Classical spins with Dzyaloshinskii–Moriya and compass terms on the sodalite net, with J₁, D₁ and K₂

The infinite sodalite net has sites (2,1,0), (1,2,0), (2,0,1), (0,2,1), (1,0,2), (0,1,2), repeated with periods (2,2,2), (2,−2,2) and (−2,2,2), with metric R² = x² + y² + z². Each site has a classical unit vector S in three dimensions, and each pair of class 1 has the energy J₁ S·S′ + D₁ n·(S×S′) and each pair of class 2 has the energy K₂(n·S)(n·S′). For the separation (x, y, z) from S to S′, n is the shortest integer vector along it.

class | R² | example | pairs per site
1 | 2 | (2,1,0) to (1,2,0) | 2
2 | 4 | (2,−1,0) to (2,1,0) | 1

Bound the ground-state energy per site, E₀, for (J₁, D₁, K₂) = (6, −1, −1), (−2, −1, 3), (−6, −1, −1) and (−6, −5, 2).

Decimal bounds are rounded outwards (lower ones down, upper ones up). Gaps come from the printed bounds.

The Luttinger–Tisza method relaxes |S| = 1 on every site to ⟨|S|²⟩ = 1 on average. The energy is then a quadratic form in Fourier modes, so E₀ ≥ min λ(k), where λ is the lowest eigenvalue of Λ = ½ Σ M e^(ik·r), summed over the separations r from one sublattice to another, with M the matrix of a bond S·MS′. Here k·r = ux + vy + wz, and the sublattices are those of (0,1,2), (0,2,1), (1,0,2), (1,2,0), (2,0,1) and (2,1,0). The nonzero upper entries are
Λ(1x,2x) = Λ(1y,2y) = Λ(1z,2z) = Λ(5x,6x) = Λ(5y,6y) = Λ(5z,6z) = (1/2)J₁ e^(i(v−w))
Λ(1x,2y) = Λ(1x,2z) = Λ(5x,6y) = Λ(5x,6z) = −(1/2)D₁ e^(i(v−w))
Λ(1x,3x) = Λ(1y,3y) = Λ(1z,3z) = Λ(4x,6x) = Λ(4y,6y) = Λ(4z,6z) = (1/2)J₁ e^(i(u−v))
Λ(1x,3z) = Λ(1y,3z) = Λ(4x,6z) = Λ(4y,6z) = (1/2)D₁ e^(i(u−v))
Λ(1x,4x) = Λ(1y,4y) = Λ(1z,4z) = Λ(3x,6x) = Λ(3y,6y) = Λ(3z,6z) = (1/2)J₁ e^(i(−u−v))
Λ(1x,4z) = Λ(1z,4y) = Λ(3x,6z) = Λ(3z,6y) = (1/2)D₁ e^(i(−u−v))
Λ(1x,5x) = Λ(1y,5y) = Λ(1z,5z) = Λ(2x,6x) = Λ(2y,6y) = Λ(2z,6z) = (1/2)J₁ e^(i(v+w))
Λ(1x,5y) = Λ(1z,5x) = Λ(2x,6y) = Λ(2z,6x) = (1/2)D₁ e^(i(v+w))
Λ(1x,5z) = Λ(1y,5x) = Λ(2x,6z) = Λ(2y,6x) = −(1/2)D₁ e^(i(v+w))
Λ(1y,2x) = Λ(1z,2x) = Λ(5y,6x) = Λ(5z,6x) = (1/2)D₁ e^(i(v−w))
Λ(1y,4z) = Λ(1z,4x) = Λ(3y,6z) = Λ(3z,6x) = −(1/2)D₁ e^(i(−u−v))
Λ(1y,6y) = K₂ cos 2v
Λ(1z,3x) = Λ(1z,3y) = Λ(4z,6x) = Λ(4z,6y) = −(1/2)D₁ e^(i(u−v))
Λ(2x,3x) = Λ(2y,3y) = Λ(2z,3z) = Λ(4x,5x) = Λ(4y,5y) = Λ(4z,5z) = (1/2)J₁ e^(i(−u−w))
Λ(2x,3y) = Λ(2y,3z) = Λ(4x,5y) = Λ(4y,5z) = −(1/2)D₁ e^(i(−u−w))
Λ(2x,4x) = Λ(2y,4y) = Λ(2z,4z) = Λ(3x,5x) = Λ(3y,5y) = Λ(3z,5z) = (1/2)J₁ e^(i(u−w))
Λ(2x,4y) = Λ(2z,4y) = Λ(3x,5y) = Λ(3z,5y) = −(1/2)D₁ e^(i(u−w))
Λ(2y,3x) = Λ(2z,3y) = Λ(4y,5x) = Λ(4z,5y) = (1/2)D₁ e^(i(−u−w))
Λ(2y,4x) = Λ(2y,4z) = Λ(3y,5x) = Λ(3y,5z) = (1/2)D₁ e^(i(u−w))
Λ(2z,5z) = K₂ cos 2w
Λ(3x,4x) = K₂ cos 2u

Symmetric points of the zone, with some exact eigenvalues, are:
k₁ = (0°, 0°, 0°): −K₂ (×3), and 15 more
k₂ = (90°, 0°, 0°): −K₂ (×3), and 15 more
k₃ = (45°, 45°, 0°)
k₄ = (45°, 45°, 45°): −J₁ − D₁ (×3), −J₁, J₁ − D₁ (×3), D₁ − J₁ (×3), J₁, J₁ + D₁ (×3), and four more

For (6, −1, −1), the largest singular value of M is √38 in class 1 and 1 in class 2, so term by term E₀ ≥ −2·√38 − 1 ≥ −13.33.
In floating point, λ = −7.1010, −12.3461, −9.4326, −7.7321 at the symmetric points. The least found is −12.4557, at k = (80.5°, 0°, 0°). A grid of N steps along each reciprocal period misses at most B(2π/N)²/8, where B sums bounds on Λ's second derivatives in those phases. With B = 75/16, the grids N = 8, 64, 8192 (refined only where needed, in interval arithmetic) have the least λ = −12.3893, −12.4549, −12.45567, and so prove E₀ ≥ −12.76, −12.4606, −12.4557, in 20 s.
Coplanar spins at azimuth k·r + φ on the site at r (one φ for each sublattice), with k = (90°, −9.5°, 0°), φ = (0°, 180°, 90°, −90°, 180°, 0°), all at polar angle 90° (as whenever none is given), turning right-handedly about (0,1,0) and averaged over a common phase, have energies per site, coupling by coupling, of (−11.89028, −0.22006, −1/3) and E ≤ −12.4436. So −12.4557 ≤ E₀ ≤ −12.4436. Relative to the size of the upper bound, the gaps were 7.1% (terms) and 0.097% (Luttinger–Tisza).

For (−2, −1, 3), the largest singular value of M is √6 in class 1 and 3 in class 2, so term by term E₀ ≥ −2·√6 − 3 ≥ −7.90.
Here λ = −3.3122, −3, −3.7475, −3.7321 at the symmetric points. The least found is −3.8473, at k = (24.9°, 24.9°, 24.9°). With B = 63/16, the grids N = 8, 64, 8192 have the least λ = −3.8430, −3.8471, −3.84728, and so prove E₀ ≥ −4.15, −3.8519, −3.8473, in 50 s. The eigenvector there would need |S|² = (0.94, 1.06, 1.06, 0.94, 0.94, 1.06) on the sublattices.
Noncoplanar spins, optimized in the 24-site cell with periods (2,2,2), (4,0,−4), (−2,6,−2) (directions not listed), have energies (−2.5916, −1.1966, 0.0224) and E ≤ −3.7658. So −3.8473 ≤ E₀ ≤ −3.7658. The gaps were 110% (terms) and 2.2% (Luttinger–Tisza).

For (−6, −1, −1), the largest singular value of M is √38 in class 1 and 1 in class 2, so term by term E₀ ≥ −2·√38 − 1 ≥ −13.33.
Here λ = −12.3461, −7.1010, −9.4326, −7.7321 at the symmetric points. The least found is −12.4557, at k = (9.5°, 0°, 0°). With B = 75/16, the grids N = 8, 64, 8192 have the least λ = −12.3893, −12.4549, −12.45567, and so prove E₀ ≥ −12.76, −12.4606, −12.4557, in 20 s.
Noncoplanar spins, optimized in the 6-site cell with periods (2,2,2), (2,−2,2), (−2,2,2) (directions not listed), have energies (−11.98709, −0.00010, −0.35877) and E ≤ −12.3459. Coplanar spins with k = (9.5°, 0°, 0°), φ = (0°, 0°, 0°, 0°, 0°, 0°), turning right-handedly about (1,0,0) and averaged over a common phase, have energies (−11.89028, −0.22006, −1/3) and E ≤ −12.4436. So −12.4557 ≤ E₀ ≤ −12.4436. The gaps were 7.1% (terms) and 0.097% (Luttinger–Tisza).

For (−6, −5, 2), the largest singular value of M is √86 in class 1 and 2 in class 2, so term by term E₀ ≥ −2·√86 − 2 ≥ −20.55.
Here λ = −11.4064, −11.3258, −13.9372, −14.6603 at the symmetric points. The least found is −14.6603, at k₄. With B = 129/16, the grids N = 8, 64, 8192 each have the least λ = −14.66025, and so prove E₀ ≥ −15.29, −14.6700, −14.6603, in 9 s.
Noncoplanar spins, optimized in the 24-site cell with periods (2,2,2), (4,0,−4), (−2,6,−2) (directions not listed), have energies (−8.0301, −6.1907, 0.1565) and E ≤ −14.0643. So −14.6603 ≤ E₀ ≤ −14.0643. The gaps were 46% (terms) and 4.2% (Luttinger–Tisza).